Proving the ground-state spin of a linear bridge between formally t₂g³ and t₂g⁵ ions as the crystal field varies

The cluster has eight orbitals and 12 electrons, with model parameters in eV:
- ion A: orbitals xz, yz and xy at ε = −3.8, with xy raised by 1; U = 4, J = 0.8
- ligand L: orbitals x and y at ε = 0; no interaction
- ion B: orbitals xz, yz and xy at ε = −7.5, with xy raised by 1; U = 4, J = 0.8
Each atom has Σ εᵢnᵢ + U Σ nᵢ↑nᵢ↓, plus Kanamori's (U − 5J/2)nᵢnⱼ − 2J Sᵢ·Sⱼ + J(c†ᵢ↑c†ᵢ↓cⱼ↓cⱼ↑ + h.c.) for each pair of its orbitals. The hopping −t Σσ (c†ᵢσ cⱼσ + h.c.) has t = 0.9 for A(xz)–L(x), A(yz)–L(y), B(xz)–L(x) and B(yz)–L(y).

Let H(λ) be this Hamiltonian with λ eV added to the levels of A(yz) and B(yz). E(S) is the finite model's lowest energy with 12 electrons and total spin S. Which spin is lowest at each point of 1 ≤ λ ≤ 6?

Lower bounds are rounded down, intervals where the spin is proved are rounded inwards, and those that contain a crossing outwards. Percentages come from the printed intervals.

Values on a grid prove nothing in between, but each E is a minimum of functions linear in λ, and so is concave. It therefore lies above the chord through any two lower bounds, between their points, and below the straight line ⟨H(λ)⟩ of any one trial state, whose slope is that state's occupation of the raised orbitals. The lower bounds below come from verified Cholesky factorizations (the numbers of multiplets are 336 for S = 0 and 378 for S = 1; 0.4 s in all), and the lines from the lowest state at each point, rounded upwards.

λ | E(0) ≥ | line above E(0) | E(1) ≥ | line above E(1) | other spins ≥
1 | −14.3706 | −16.467 + 2.0965λ | −15.5530 | −17.6032 + 2.0504λ | −15.5372
3 | −11.4077 | −14.6983 + 1.0969λ | −11.4781 | −17.5613 + 2.0278λ | −11.4718
4 | −10.3269 | −14.5969 + 1.0676λ | −10.3380 | −14.6237 + 1.0715λ | −9.4495
4.2 | −10.1138 | −14.5797 + 1.0634λ | −10.1242 | −14.6051 + 1.067λ | −9.0456
4.3 | −10.0076 | −14.5715 + 1.0614λ | −10.0176 | −14.5961 + 1.0648λ | −8.8437
4.325 | −9.9859 | −10.5936 + 0.1406λ | −9.9910 | −14.5939 + 1.0643λ | −8.7933
4.35 | −9.9824 | −10.588 + 0.1393λ | −9.9644 | −14.5917 + 1.0638λ | −8.7428
6 | −9.8055 | −10.3012 + 0.0827λ | −8.2308 | −14.4726 + 1.0404λ | −5.4168

The lines above E(1) from λ = 1 and 3 meet at λ ≈ 1.854, at a height of −13.8018. The nearest rival chord, under the other spins, is at −13.8013 there and clears both ends too, so S = 1 on that whole interval. Between λ = 4.325 and 4.35, the chord under E(0) minus the line −14.5939 + 1.0643λ above E(1) goes from 0.0049025 to −0.018205, which gives S = 1 from 4.325 up to 4.3303. Between λ = 4.35 and 4.325, the chord under E(1) minus the line −10.588 + 0.1393λ above E(0) goes from 0.017645 to −0.0054725, which gives S = 0 from 4.35 down to 4.3310. The points were chosen one at a time, each near the middle of a long stretch that was still open. Using every interval's chords and the lines from its two ends, they decide this much:

point added | proved | share of the range left open
1 and 6 | S = 1 on (1, 1.59); S = 0 on (4.87, 6) | 66%
4 | S = 1 on (1, 1.73) and (3.97, 4.01); S = 0 on (4.38, 6) | 52%
3 | S = 1 on (1, 4.01); S = 0 on (4.38, 6) | 7.4%
4.2 | S = 1 on (1, 4.21); S = 0 on (4.38, 6) | 3.4%
4.3 | S = 1 on (1, 4.31); S = 0 on (4.38, 6) | 1.4%
4.35 | S = 1 on (1, 4.317); S = 0 on (4.331, 6) | 0.28%
4.325 | S = 1 on (1, 4.3303); S = 0 on (4.331, 6) | 0.014%

The triplet and the singlet cross somewhere in 4.3303 ≤ λ ≤ 4.3310. At λ = 4.325 their lines' slopes are 1.0643 and 0.1406, so raising λ favours the singlet.